Heat-bath dynamics of the paths of a 3-state Markov chain

A doubly infinite sequence of the letters a, b, c is a stationary Markov chain, whose transition matrix is [[3,1,1], [3,1,1], [2,2,1]]/5. At rate 1 each site is redrawn given all the others. Bound the generator's gap Δ in equilibrium.

All bounds are rounded outwards (lower ones down, upper ones up). The percentage width comes from the printed bounds.

Minus the generator is H = Σhᵢ, with projectors hᵢ = 1 − (conditional average over site i). In each context, with a dot for that site, the odds of a:b:c are
9:3:2 in a·a b·a
3:1:2 in a·b b·b
3:1:1 in a·c b·c
3:3:1 in c·a
1:1:1 in c·b
2:2:1 in c·c

Path coupling gives Δ ≥ κ if a one-site difference between two copies always heals faster, by κ, than it spreads. The difference heals at rate 1, and spreads at the total variation by which it shifts a neighbour's law. When the site beyond is a, b, c, that is:
difference | left | right | worst total
a/b | 4/21, 4/21, 4/21 | 0, 0, 0 | 4/21
a/c | 2/35, 2/35, 2/35 | 3/14, 1/6, 1/5 | 19/70
b/c | 2/15, 2/15, 2/15 | 3/14, 1/6, 1/5 | 73/210
So κ = 1 − 73/210 = 137/210.

H² is H plus anticommutators, and only nearby ones can be negative. They obey {hᵢ,hⱼ} ≥ −c(hᵢ + hⱼ), with c the largest canonical correlation below 1 between the two sites, given the rest. The leading cases, one for each nonzero value:
context | joint weights | c²
a··a | [[27,9,6], [9,3,2], [6,6,2]] | 2/49
a··b | [[9,3,6], [3,1,2], [2,2,2]] | 2/63
a··c | [[9,3,3], [3,1,1], [2,2,1]] | 4/105
So c ≤ 0.203: H² ≥ (1 − 2c)H gives Δ ≥ 0.594.

The transfer matrix on a, b, c is [[3,1,1], [3,1,1], [2,2,1]]/5. From x²(x − 1) = 0 its top eigenvalue is 1, with left vector (14, 6, 5) and right (1, 1, 1). So P(aa) = 42/125, P(ab) = 14/125, P(ac) = 14/125, P(ba) = 18/125, P(bb) = 6/125, P(bc) = 6/125, P(ca) = 2/25, P(cb) = 2/25, P(cc) = 1/25.

Upper bounds. A test function Σₓe^(ikx)uₓ gives Δ ≤ f/S, its Dirichlet form over its variance, per site. Below, [w] is 1 where the string w occurs and 0 elsewhere. For u = [b] − [c] at k = π, f sums probability × rate × |change|² over one direction of each move that contributes: a(b→a)a 42/625 × 9/14 × 1; a(b→a)b 14/625 × 1/2 × 1; a(b→a)c 14/625 × 3/5 × 1; a(c→a)a 28/625 × 9/14 × 1; a(c→a)b 28/625 × 1/2 × 1; a(c→a)c 14/625 × 3/5 × 1; a(c→b)a 28/625 × 3/14 × 4; a(c→b)b 28/625 × 1/6 × 4; a(c→b)c 14/625 × 1/5 × 4; b(b→a)a 18/625 × 9/14 × 1; b(b→a)b 6/625 × 1/2 × 1; b(b→a)c 6/625 × 3/5 × 1; b(c→a)a 12/625 × 9/14 × 1; b(c→a)b 12/625 × 1/2 × 1; b(c→a)c 6/625 × 3/5 × 1; b(c→b)a 12/625 × 3/14 × 4; b(c→b)b 12/625 × 1/6 × 4; b(c→b)c 6/625 × 1/5 × 4; c(b→a)a 6/125 × 3/7 × 1; c(b→a)b 2/125 × 1/3 × 1; c(b→a)c 2/125 × 2/5 × 1; c(c→a)a 2/125 × 3/7 × 1; c(c→a)b 2/125 × 1/3 × 1; c(c→a)c 1/125 × 2/5 × 1; c(c→b)a 2/125 × 3/7 × 4; c(c→b)b 2/125 × 1/3 × 4; c(c→b)c 1/125 × 2/5 × 4. S is the Fourier sum of the covariances at all distances, and both come from unrounded values. The best few distinct bounds from each length of string, with k the best multiple of π/2 or π/3 for each u:
u | mean | covariance at distance 0, 1, … | k | S | f | Δ ≤
[a] | 14/25 | 154/625, 14/625, 0 | 0 | 182/625 | 622/2625 | 0.814
[b] | 6/25 | 114/625, −6/625, 0 | π | 126/625 | 0.17539 | 0.870
[a] − [c] | 9/25 | 394/625, 34/625, 0 | 0 | 462/625 | 0.6063 | 0.821
[b] − [c] | 1/25 | 274/625, −26/625, 0 | π | 326/625 | 0.4216 | 0.809
[aa] | 42/125 | 0.223, 0.0887, 126/15625 | 0 | 1302/3125 | 0.407 | 0.977
[ba] | 18/125 | 0.123, −324/15625, −54/15625 | 2π/3 | 0.1475 | 0.1781 | 1.21
[aaa] | 126/625 | 0.161, 0.0803, 0.0319 | 0 | 0.391 | 0.454 | 1.17
[baa] | 54/625 | 0.0789, −0.00746, −0.00746 | π/2 | 0.0939 | 0.140 | 1.50
Optimizing u on 2, 3, 4, 5 sites (6, 18, 54, 162 parameters, 0.1 s) gives Δ ≤ 0.80466, 0.804527, 0.804527, 0.804527.

Lower bounds. Let εₘ be the least nonzero level of m consecutive terms with the worst fixed boundary. Terms more than 1 apart commute, so their products are ≥ 0, and ‖h‖ ≤ 1. Squaring the block and adding its translates, as Knabe did, then gives Δ ≥ (mεₘ − 1)/(m − 1). Gosset and Mozgunov's weights j(m + 1 − j) on the terms give (35/32)(ε₅ − 1/7) at m = 5. A semidefinite program also finds a γ for which H² − γH splits into positive m-term pieces and positive distant products, so Δ ≥ γ.
m | largest matrix | εₘ ≥ | that boundary | Knabe | Gosset–Mozgunov | unknowns in the program | γ | seconds
2 | 9 | 0.7979 | a…a | 0.5958 | 0.5958 | 27 | 0.8027 | 0.04
3 | 27 | 0.7979 | a…a | 0.696 | 0.691 | 324 | 0.804525 | 0.1
4 | 81 | 0.7979 | a…a | 0.730 | 0.711 | – | not run | 0.02
5 | 243 | 0.7979 | a…a | 0.747 | 0.716 | – | not run | 0.2

So 0.804525 ≤ Δ ≤ 0.804527, a width of under 0.001% of the upper bound.